Borromean windows of ABCD and its parts, in two-Yukawa wells

Particles move in the three-dimensional continuum at zero total momentum, with H = Σkᵢpᵢ² + gΣxᵢⱼ v(rᵢⱼ), p = −i∇ and v(r) = 2.5 exp(−2r)/r − exp(−r)/r. Here k = ħ²/2m is 1/5 for A, 1 for B, 1 for C and 1 for D, and x is 1 for AB, 0.85 for AC, 1 for AD, 0.83 for BC, 0.83 for BD and 1.7 for CD. For ABC, ABD, ACD, BCD and ABCD, numbered as written, bound the critical g above which H has negative spectrum. Which can be bound while none of their parts is?

Bounds are rounded outwards (lower ones down, upper ones up), which can only narrow a proved window. The table's ratios come from the printed bounds, and are also rounded outwards.

Counting nodes at zero energy shows that p² + gv first binds at g₀ ∈ [7.5426, 7.5427]. So a pair binds at g₀(kᵢ + kⱼ)/x, which is in [9.051, 9.052] for AB, [10.648, 10.649] for AC, [9.051, 9.052] for AD, [18.174, 18.176] for BC, [18.174, 18.176] for BD and [8.873, 8.874] for CD.
If the kinetic energy T is at least Σaᵢⱼpᵢⱼ², with each pᵢⱼ conjugate to rᵢⱼ, then H ≥ 0 for g ≤ g₀ min(a/x). The naive shares (kᵢ + kⱼ)/(number of bodies − 1) drop each pair's overall motion, and Hall and Post's (kᵢ + kⱼ)(mᵢ + mⱼ)/Σm do not. Better still, take a simplex with squared edges Dᵢⱼ, put (Dⱼₗ − Dᵢₗ)/2Dᵢⱼ of each spectator's pₗ into pᵢⱼ, match T whenever pᵢ = −pⱼ and the rest vanish, and tune D until a is nearly proportional to x. Shares and their equations are exact rationals, used unrounded, and decimals of a/x are rounded down. In the other direction, a trial state has negative energy above g = ⟨T⟩/⟨−Σxv⟩.

ABC. For AB, AC and BC, the naive a/x = (3/5, 12/17, 1.204) gives 4.525, and Hall and Post's (36/35, 1.210, 0.6884) gives 5.192. Edges D₁₂ = 23, D₁₃ = 29 and D₂₃ = 41 give p₁₂ = (p₁ − p₂)/2 + (6/23)p₃, p₁₃ = (p₁ − p₃)/2 + (9/29)p₂ and p₂₃ = (p₂ − p₃)/2 + (3/41)p₁. Matching needs
a₁₂ + 0.0360 a₁₃ + 0.1822 a₂₃ ≈ 1.2
0.0572 a₁₂ + a₁₃ + 0.3285 a₂₃ ≈ 1.2
0.5789 a₁₂ + 0.6567 a₁₃ + a₂₃ ≈ 2
so T ≈ 1.015 p₁₂² + 0.8644 p₁₃² + 0.8447 p₂₃². Now a/x ≥ (1.015, 1.016, 1.017), and nothing binds up to 7.655.

ABD. For AB, AD and BD, the naive a/x = (3/5, 3/5, 1.204) gives 4.525, and Hall and Post's (36/35, 36/35, 0.6884) gives 5.192. Edges D₁₂ = 12, D₁₃ = 12 and D₂₃ = 19 give p₁₂ = (p₁ − p₂)/2 + (7/24)p₃, p₁₃ = (p₁ − p₃)/2 + (7/24)p₂ and p₂₃ = (p₂ − p₃)/2. Matching needs
a₁₂ + 0.0434 a₁₃ + (1/4) a₂₃ ≈ 1.2
0.0434 a₁₂ + a₁₃ + (1/4) a₂₃ ≈ 1.2
0.6267 a₁₂ + 0.6267 a₁₃ + a₂₃ ≈ 2
so T ≈ 0.9589 p₁₂² + 0.9589 p₁₃² + 0.7981 p₂₃². Now a/x ≥ (0.9588, 0.9588, 0.9615), and nothing binds up to 7.231.

ACD. For AC, AD and CD, the naive a/x = (12/17, 3/5, 10/17) gives 4.436, and Hall and Post's (1.210, 36/35, 0.3361) gives only 2.535. Edges D₁₂ = 39, D₁₃ = 36 and D₂₃ = 48 give p₁₂ = (p₁ − p₂)/2 + (2/13)p₃, p₁₃ = (p₁ − p₃)/2 + (1/8)p₂ and p₂₃ = (p₂ − p₃)/2 − (1/32)p₁. Matching needs
a₁₂ + (9/64) a₁₃ + 0.2822 a₂₃ ≈ 1.2
0.1198 a₁₂ + a₁₃ + 0.2197 a₂₃ ≈ 1.2
0.4275 a₁₂ + (25/64) a₁₃ + a₂₃ ≈ 2
so T ≈ 0.6947 p₁₂² + 0.8123 p₁₃² + 1.386 p₂₃². Now a/x ≥ (0.8172, 0.8122, 0.8151), and nothing binds up to 6.126.

BCD. For BC, BD and CD, the naive a/x = (1.204, 1.204, 10/17) gives 4.436, and Hall and Post's (1.606, 1.606, 0.7843) gives 5.915. Edges D₁₂ = 19, D₁₃ = 19 and D₂₃ = 8 give p₁₂ = (p₁ − p₂)/2 − (11/38)p₃, p₁₃ = (p₁ − p₃)/2 − (11/38)p₂ and p₂₃ = (p₂ − p₃)/2. Matching needs
a₁₂ + (225/361) a₁₃ + (1/4) a₂₃ = 2
(225/361) a₁₂ + a₁₃ + (1/4) a₂₃ = 2
(16/361) a₁₂ + (16/361) a₁₃ + a₂₃ = 2
so T = (1083/1156) p₁₂² + (1083/1156) p₁₃² + (554/289) p₂₃². Now a/x ≥ (1.128, 1.128, 1.127), and nothing binds up to 8.500.

ABCD. For AB, AC, AD, BC, BD and CD, the naive a/x = (2/5, 8/17, 2/5, 0.8032, 0.8032, 0.3921) gives 2.957, and Hall and Post's (9/10, 18/17, 9/10, 0.6024, 0.6024, 5/17) gives only 2.218. Edges D₁₂ = 98, D₁₃ = 82, D₁₄ = 76, D₂₃ = 140, D₂₄ = 136 and D₃₄ = 105 give p₁₂ = (p₁ − p₂)/2 + (29/98)p₃ + (15/49)p₄, p₁₃ = (p₁ − p₃)/2 + (21/82)p₂ + (29/164)p₄, p₁₄ = (p₁ − p₄)/2 + (1/4)p₂ + (23/152)p₃, p₂₃ = (p₂ − p₃)/2 − (2/35)p₁ − (31/280)p₄, p₂₄ = (p₂ − p₄)/2 − (11/136)p₁ − (35/272)p₃ and p₃₄ = (p₃ − p₄)/2 − (1/35)p₁ − (2/105)p₂. Matching needs
a₁₂ + 0.0595 a₁₃ + (1/16) a₁₄ + 0.3104 a₂₃ + 0.3374 a₂₄ + (9.1×10⁻⁵) a₃₄ ≈ 1.2
0.0416 a₁₂ + a₁₃ + 0.1216 a₁₄ + 0.1961 a₂₃ + 0.0023 a₂₄ + 0.2794 a₃₄ ≈ 1.2
0.0376 a₁₂ + 0.1044 a₁₃ + a₁₄ + 0.0029 a₂₃ + 0.1757 a₂₄ + 0.2222 a₃₄ ≈ 1.2
0.6335 a₁₂ + 0.5717 a₁₃ + 0.0097 a₁₄ + a₂₃ + 0.3952 a₂₄ + 0.2694 a₃₄ ≈ 2
0.6498 a₁₂ + 0.0063 a₁₃ + (9/16) a₁₄ + 0.3730 a₂₃ + a₂₄ + 0.2313 a₃₄ ≈ 2
0.00010 a₁₂ + 0.4581 a₁₃ + 0.4242 a₁₄ + 0.1515 a₂₃ + 0.1379 a₂₄ + a₃₄ ≈ 2
so T ≈ 0.7246 p₁₂² + 0.6155 p₁₃² + 0.7265 p₁₄² + 0.6112 p₂₃² + 0.6032 p₂₄² + 1.234 p₃₄². Now a/x ≥ (0.7246, 0.7241, 0.7265, 0.7363, 0.7267, 0.7258), and nothing binds up to 5.461.

Sums of correlated Gaussians (their number and time in brackets) give upper bounds. A cluster also has negative spectrum once any part of it does, which gives the better upper bound 9.052 for ABC (from AB) and 8.874 for BCD (from CD). The last column is the critical g relative to the g at which one of the cluster's pairs first binds, so it is at most 1.
cluster | critical g ≥ | ≤, small basis | ≤, large basis | ratio
ABC | 7.655 | 9.718 (8, 0.1 s) | 9.111 (32, 0.8 s) | [0.845, 1.000]
ABD | 7.231 | 9.043 (8, 0.1 s) | 8.600 (32, 0.6 s) | [0.798, 0.951]
ACD | 6.126 | 7.801 (8, 0.1 s) | 7.521 (32, 0.6 s) | [0.690, 0.848]
BCD | 8.500 | 8.998 (8, 0.1 s) | 8.903 (32, 1.3 s) | [0.957, 1.000]
ABCD | 5.461 | 7.615 (10, 0.2 s) | 7.177 (48, 3.2 s) | [0.615, 0.809]
For ABC no window below the pair's 9.051 is proved. ABD is bound with no bound part for 8.600 < g ≤ 9.051. ACD is bound with no bound part for 7.521 < g ≤ 8.873. For BCD no window below the pair's 8.873 is proved. ABCD has negative spectrum before any pair does, but ACD is only excluded up to 6.126, so which of them binds first is undecided.